Three polarized electrons on a sphere around a monopole

Three polarized electrons move on a continuous sphere of radius R = 2 bohr, pierced evenly by nine flux quanta (all Landau levels, no Zeeman term). In units of R and ħ²/mR², and with kinetic momenta π, H = Σ½πᵢ² + ΣV over three pairs, with V = 2/r along the chord r. E is the lowest level with L = 5/2.

Bounds are rounded outwards (lower ones down, upper ones up). Gaps come from the printed numbers.

Shells l = 9/2, 11/2, 13/2, 15/2, … have energies 2.25, 7.75, 14.25, 21.75, … This symmetry first occurs in the configuration (9/2)³, and has 1, 3, 3, 3, 1, 6, 2, … multiplets at kinetic energies 6.75, 12.25, 17.75, 18.75, 23.25, 24.25, 26.25, … So r ≤ 2 gives E ≥ 6.75 + 3 × 1 = 9.75.

In Legendre polynomials 1/r = ΣPₖ and r = 4/3 − (4/5)P₁ − (4/21)P₂ − (4/45)P₃ − (4/77)P₄ − … By exchange symmetry and angular momentum J, that state and the first of some other symmetries have these numbers of pairs.
pair | J | ⟨1/r⟩ = ⟨P₀⟩ + ⟨P₁⟩ + … | ⟨r⟩ | L = 5/2 | L = 3/2 | L = 7/2 | L = 11/2
(9/2)², antisymmetric | 2 | 1 − 87/121 + 43/121 − 161/1573 + 3/1573 + … = 1932/3553 | 1.84954 | 5/6 | 0 | 52/33 | 17/33
(9/2)², antisymmetric | 4 | 1 − 59/121 + 1/121 + 2429/20449 − 1051/20449 + … ≈ 0.592322 | 1.71384 | 13/22 | 24/11 | 60/143 | 170/143
(9/2)², antisymmetric | 6 | 1 − 15/121 − 32/121 + 1120/20449 + 984/20449 + … ≈ 0.704361 | 1.47580 | 52/33 | 9/11 | 1/165 | 56/165
(9/2)², antisymmetric | 8 | 1 + 45/121 − 12/121 − 2940/20449 − 1116/20449 + … ≈ 1.06345 | 1.07068 | 0 | 0 | 714/715 | 684/715
For L = 5/2, first order is 6.75 + 2 × (0.45314 + 0.35001 + 1.10990), so E ≤ 10.577. Bazley's V ≥ Π(ΠV⁻¹Π)⁻¹Π, with Π projecting on this configuration, puts 1/⟨r⟩ for ⟨1/r⟩, giving 6.75 + 2 × (0.45056 + 0.34479 + 1.06773) ≈ 10.476. The untouched levels start at 12.25, so E ≥ 10.476.

Projecting V + c on all products under a kinetic cut leaves the others above cut − 3c. For example 1/(V + 13.8) ≈ 0.0640 − 0.00637P₁ − 0.00512P₂ − 0.00426P₃ − … Against Rayleigh–Ritz there, relative to the Coulomb shift 3.82:
cut | multiplets | c | lower | upper | gap | time
18.75 | 7 | 2.7 | 10.5626 | 10.5666 | 0.10% | 40 ms
29.75 | 19 | 6.3 | 10.56475 | 10.56545 | 0.018% | 0.13 s
38.25 | 39 | 9.2 | 10.56507 | 10.56532 | 0.0065% | 0.24 s
52.25 | 80 | 13.8 | 10.565200 | 10.565254 | 0.0014% | 1.3 s
At the last cut c = 0 would give 10.564949. Altogether 10.565200 ≤ E ≤ 10.565254. In the trial state's main configurations, the projected (and trial) state has weight 0.999 (0.999) in (9/2)³ and 0.001 (0.001) in (9/2)²(11/2), and its pairs average P₁ ≈ −0.368 (−0.368), P₂ ≈ −0.042 (−0.042) and P₃ ≈ 0.034 (0.034).

The same method encloses those other symmetries' lowest levels.
symmetry | first in | first order | lowest level | against E
L = 3/2 | (9/2)³ | 6.75 + 2 × (1.29234 + 0.57630) ≈ 10.487 | [10.48045, 10.48053] | 0.084670 to 0.084804 below
L = 7/2 | (9/2)³ | 6.75 + 2 × (0.85684 + 0.24853 + 0.00427 + 1.06196) ≈ 11.093 | [11.0047, 11.0085] | 0.439446 to 0.443300 above
L = 11/2 | (9/2)³ | 6.75 + 2 × (0.28012 + 0.70416 + 0.23906 + 1.01734) ≈ 11.231 | [11.1391, 11.1426] | 0.573846 to 0.577400 above